Saturation field of competing exchange on a modulated kagome lattice, J = (−1, 0.4, 0.5)

Spins 1/2 sit on an infinite kagome lattice with a periodic pattern of couplings. Its 2D cell has twelve sites (A1 to A6, B1 to B6), and B5(1,−1) is B5 shifted by (1,−1) cells. Each cell's 24 bonds form three symmetry classes:
class 1, J₁ = −1: A1–A2, A1–A6, A2–A3, A3–A4, A4–A5, A5–A6 (making hexagons)
class 2, J₂ = 0.4: B1–B5(1,−1), B1–B6(0,−1), B2–B3(−1,0), B2–B4(0,−1), B3–B4(1,−1), B5–B6(−1,0) (making triangles)
class 3, J₃ = 0.5: A1–B2, A1–B5, A2–B1, A2–B2, A3–B1, A3–B3, A4–B3, A4–B6, A5–B4, A5–B6, A6–B4, A6–B5 (making dodecagons)
H = Σ J Sᵢ·Sⱼ − h Σ Sᶻᵢ counts each bond once, with ħ = 1. Bound h*, the least h at which the fully polarized state is a ground state.

Bounds are rounded outwards (lower ones down, upper ones up). Gaps come from the printed bounds.

Let p₁, p₂, p₃ average the singlet projector Π = 1/4 − S·S by class, and n average ν = 1/2 − Sᶻ. A cell's energy exceeds the polarized state's by 6p₁ − 2.4 p₂ − 6p₃ + 12hn. Since 0 ≤ Πᵢⱼ ≤ νᵢ + νⱼ, and the antiferromagnetic couplings sum to 1 at A1 and 1.8 at B1, h* ≤ 1.8.

Give a magnon, or one flipped spin, the amplitudes u = −2, −2, −2, −2, −2, −2, 5, 3, 3, 5, 3, 3 on A1, A2, A3, A4, A5, A6, B1, B2, B3, B4, B5, B6, changing sign with each step along the second axis. A bond's Π is then (Δu)²/2, and by class Σ(Δu)² is 0, 4 × 8² = 256 and 8 × 5² + 4 × 7² = 396. So h* ≥ (0.4 × 256 + 0.5 × 396)/(2 × 110) = 751/550 > 1.365.

This optimized state lies below the polarized one for h under its entry, by interval arithmetic.
state | h* ≥
one magnon, with Bloch phases (120°, −120°) per cell | 1.383
A search for compact bound states of two, three or four magnons found none that beats one magnon.

Spread the coefficients of 6p₁ − 2.4 p₂ − 6p₃ + 12hn over a cluster to make an operator W, perhaps with added terms whose weights cancel over equivalent places. If W ≥ 0, then summing its symmetry copies shows that no state lies below the polarized one, so h* ≤ h. Here is one of 12 clusters tried with tuned weights, the best trade-off of bound and simplicity in its size range:
I, B1 with its four neighbours: B1, A2, A3, B6(0,−1), B5(1,−1)
The table has the best h at which a search by Newton's method certified each, to 0.001, with the number of free weights in brackets.
cluster | sites | equal weights | tuned weights | added pair terms | added three-site terms | gap relative to 1.383 | seconds
I | 5 | 2.345 | 1.384 (2) | 1.384 (4) | 1.384 (5) | 0.072% | 0.2

At h = 1.39, number the sites of I from 1 to 5 and share out these weights evenly:
Π, class 1, total 6: 6 over 2–3
Π, class 2, total −2.4: −1.6 over 1–4, 1–5; −0.8 over 4–5
Π, class 3, total −6: −6 over 1–2, 1–3
ν, A sites, total 8.34: 8.34 over 2, 3
ν, B sites, total 8.34: 5.9 over 1; 2.44 over 4, 5
With 1 to 5 flipped spins, W's lowest levels are 0.012, 0.68, 2.6, 6.0, 17. Interval Cholesky factorization proves W ≥ 0.011 outside the polarized state, where it vanishes, so h* ≤ 1.39. The table's 1.384 comes from a separate certificate at that h, with the weights tuned to seven decimals.

The best upper bound is the table's entry for I with tuned weights, whose certificate isn't printed. So 1.383 ≤ h* ≤ 1.384. The two sides are only 0.001 apart.